Order of two Bloch levels at Z in a tetragonal lattice with space group P4/m

A particle in the infinite continuum has H = −∇² + V, with

V = 0.6 C₁ + 0.2 C₂
C₁ = cos x + cos y
C₂ = cos(2x − y) cos z + cos(x + 2y) cos z

The coordinates are the phases bᵢ·r of the cell's reciprocal basis, so ∇² = ∂x² + ∂y² + 1.5∂z², with energies in units of ħ²b₁²/2m. Reciprocal vectors G = (h, j, l) have integer entries, and |G|² = h² + j² + 1.5l².

At Bloch vector k = (0, 0, 1/2), sector A is even under (x, y, z) → (−y, x, z), and odd under (−x, −y, −z). Sector B is even under (−x, −y, −z) and (−y, x, −z). Bound their lowest levels, E_A and E_B, and Δ = E_B − E_A.

Bounds are rounded outwards (lower ones down, upper ones up). Percentages, and bounds on Δ for this V, come from the printed numbers.

Term by term, V ≥ v = −(0.6×2 + 0.2×2) = −1.6.

Sector A has symmetrized waves of kinetic energy 0.375, 1.375, 2.375, …, of which twelve are needed.

function | kinetic energy t | mean square
f₁ = sin(z/2) | 0.375 | 1/2
f₂ = cos x sin(z/2) + cos y sin(z/2) | 1.375 | 1/2
f₃ = cos x cos y sin(z/2) | 2.375 | 1/8
f₄ = cos 2x sin(z/2) + cos 2y sin(z/2) | 4.375 | 1/2
f₅ = cos(2x − y) sin(z/2) + cos(x + 2y) sin(z/2) | 5.375 | 1/2
f₆ = cos x cos y sin(3z/2) | 5.375 | 1/8
f₇ = cos 2x sin(3z/2) + cos 2y sin(3z/2) | 7.375 | 1/2
f₈ = cos 2x cos 2y sin(z/2) | 8.375 | 1/8
f₉ = cos(2x − y) sin(3z/2) + cos(x + 2y) sin(3z/2) | 8.375 | 1/2
f₁₀ = cos(3x − y) sin(z/2) + cos(x + 3y) sin(z/2) | 10.375 | 1/2
f₁₁ = cos 2x cos 2y sin(3z/2) | 11.375 | 1/8
f₁₂ = cos(3x − y) sin(3z/2) + cos(x + 3y) sin(3z/2) | 13.375 | 1/2

C₁f₁ = f₂
C₂f₁ = −(1/2) f₅ + (1/2) f₉
Vf₁ = 0.6 f₂ − 0.1 f₅ + 0.1 f₉
C₁f₂ = f₁ + 2 f₃ + (1/2) f₄
C₂f₂ = −(1/2) f₃ − (1/4) f₄ + (1/2) f₆ + (1/4) f₇ − (1/2) f₈ − (1/4) f₁₀ + (1/2) f₁₁ + (1/4) f₁₂
Vf₂ = 0.6 f₁ + 1.1 f₃ + 0.25 f₄ + 0.1 f₆ + 0.05 f₇ − 0.1 f₈ − 0.05 f₁₀ + 0.1 f₁₁ + 0.05 f₁₂

So f₁ has energy θ = 0.375, and squared couplings (after normalization) w₂ = 0.6² = 0.36, w₅ = 0.1² = 0.01 and w₉ = 0.1² = 0.01. Orthogonal to f₁ and f₂, H ≥ t + v ≥ 2.375 − 1.6 = 0.775. So E = −0.003 is a lower bound if the Schur complement of H − E on f₁ and f₂ is nonnegative. Each other function lowers that by at most the product of its couplings over t + v − E, which leaves 1/2 × [[a, b], [b, c]], with
a = 0.378 − 0.01/3.778 − 0.01/6.778 ≥ 0.3738
c = 1.378 − 0.3025/0.778 − 0.0625/2.778 − 0.0025/3.778 − 0.0025/5.778 − 0.0025/6.778 − 0.0025/8.778 − 0.0025/9.778 − 0.0025/11.778 ≥ 0.9644
b = 0.6
As a > 0 and ac ≥ b², E_A ≥ −0.003. From above, f₁ + u f₂ has energy (0.375 + 1.2 u + 1.375 u²)/(1 + u²), and u = −0.47 gives E_A ≤ 0.094.

Sector B starts at t = 0.375, 1.375, 2.375, …, of which twelve are needed.

function | t | mean square
g₁ = cos(z/2) | 0.375 | 1/2
g₂ = cos x cos(z/2) + cos y cos(z/2) | 1.375 | 1/2
g₃ = cos x cos y cos(z/2) | 2.375 | 1/8
g₄ = cos 2x cos(z/2) + cos 2y cos(z/2) | 4.375 | 1/2
g₅ = cos(2x − y) cos(z/2) + cos(x + 2y) cos(z/2) | 5.375 | 1/2
g₆ = cos x cos y cos(3z/2) | 5.375 | 1/8
g₇ = cos 2x cos(3z/2) + cos 2y cos(3z/2) | 7.375 | 1/2
g₈ = cos 2x cos 2y cos(z/2) | 8.375 | 1/8
g₉ = cos(2x − y) cos(3z/2) + cos(x + 2y) cos(3z/2) | 8.375 | 1/2
g₁₀ = cos(3x − y) cos(z/2) + cos(x + 3y) cos(z/2) | 10.375 | 1/2
g₁₁ = cos 2x cos 2y cos(3z/2) | 11.375 | 1/8
g₁₂ = cos(3x − y) cos(3z/2) + cos(x + 3y) cos(3z/2) | 13.375 | 1/2

C₁g₁ = g₂
C₂g₁ = (1/2) g₅ + (1/2) g₉
Vg₁ = 0.6 g₂ + 0.1 g₅ + 0.1 g₉
C₁g₂ = g₁ + 2 g₃ + (1/2) g₄
C₂g₂ = (1/2) g₃ + (1/4) g₄ + (1/2) g₆ + (1/4) g₇ + (1/2) g₈ + (1/4) g₁₀ + (1/2) g₁₁ + (1/4) g₁₂
Vg₂ = 0.6 g₁ + 1.3 g₃ + 0.35 g₄ + 0.1 g₆ + 0.05 g₇ + 0.1 g₈ + 0.05 g₁₀ + 0.1 g₁₁ + 0.05 g₁₂

Here θ = 0.375, and w₂ = 0.6² = 0.36, w₅ = 0.1² = 0.01 and w₉ = 0.1² = 0.01. Keeping g₁ and g₂, with E = −0.047 below 2.375 − 1.6:
a = 0.422 − 0.01/3.822 − 0.01/6.822 ≥ 0.4179
c = 1.422 − 0.4225/0.822 − 0.1225/2.822 − 0.0025/3.822 − 0.0025/5.822 − 0.0025/6.822 − 0.0025/8.822 − 0.0025/9.822 − 0.0025/11.822 ≥ 0.8624
b = 0.6
As a > 0 and ac ≥ b², E_B ≥ −0.047. From above, g₁ + u g₂ has energy (0.375 + 1.2 u + 1.375 u²)/(1 + u²), and u = −0.47 gives E_B ≤ 0.094.

So far −0.141 ≤ Δ ≤ 0.097, which leaves the order open. Now let P project on a sector's n functions of least kinetic energy, listed above or not. Ritz's upper bound ignores the rest. Schur's lower bound keeps the couplings to them, but lowers V to −1.6 among them. Aronszajn's lowers W = V + 1.6 ≥ 0 to WP(PWP)⁻¹PW, and also bounds the second level, which Temple's inequality needs.

sector | n | Ritz (upper) | Schur | Aronszajn | Temple | (upper − best lower)/splitting | time
A | 1 | 0.38 | −0.60 | −0.45 | −0.58 | 4626% | 4 ms
A | 3 | 0.0687 | 0.0612 | 0.0613 | 0.0472 | 41% | 4 ms
A | 9 | 0.0650 | 0.0633 | 0.0633 | 0.0565 | 9.5% | 4 ms
A | 20 | 0.063635 | 0.063565 | 0.063565 | 0.063013 | 0.39% | 6 ms
A | 46 | 0.06357239 | 0.06357233 | 0.06357233 | 0.06357154 | 0.00033% | 9 ms
B | 1 | 0.38 | −0.60 | −0.45 | −0.58 | 4626% | 6 ms
B | 3 | 0.058 | 0.041 | 0.042 | 0.012 | 89% | 5 ms
B | 9 | 0.0472 | 0.0453 | 0.0454 | 0.0371 | 10% | 5 ms
B | 20 | 0.045705 | 0.045621 | 0.045622 | 0.044914 | 0.46% | 7 ms
B | 46 | 0.04562925 | 0.04562905 | 0.04562905 | 0.04562597 | 0.0011% | 12 ms

Hence −0.01794334 ≤ Δ ≤ −0.01794308, and B is lower. Among all the levels at this k (uncertified), E_A is band 2 and E_B is band 1.

First-order perturbation theory gives Δ = 0, missing the splitting. Second order gives 0.375 − 0.36/1 − 0.01/5 − 0.01/8 ≈ 0.0118 for A, which is provably too low, by about 289% of |Δ|. For B it gives 0.375 − 0.36/1 − 0.01/5 − 0.01/8 ≈ 0.0118, which is provably too low, by about 189% of |Δ|.

By Hellmann–Feynman, ⟨C⟩ is a level's slope in that term's amplitude. Every term has mean 0 in f₁ and g₁. The means in the converged states are uncertified.

term | mean in state A | in state B
C₁ | −0.91 | −0.98
C₂ | 0.01 | −0.08

Removing any one term leaves a proved |Δ| ≤ 0.000001.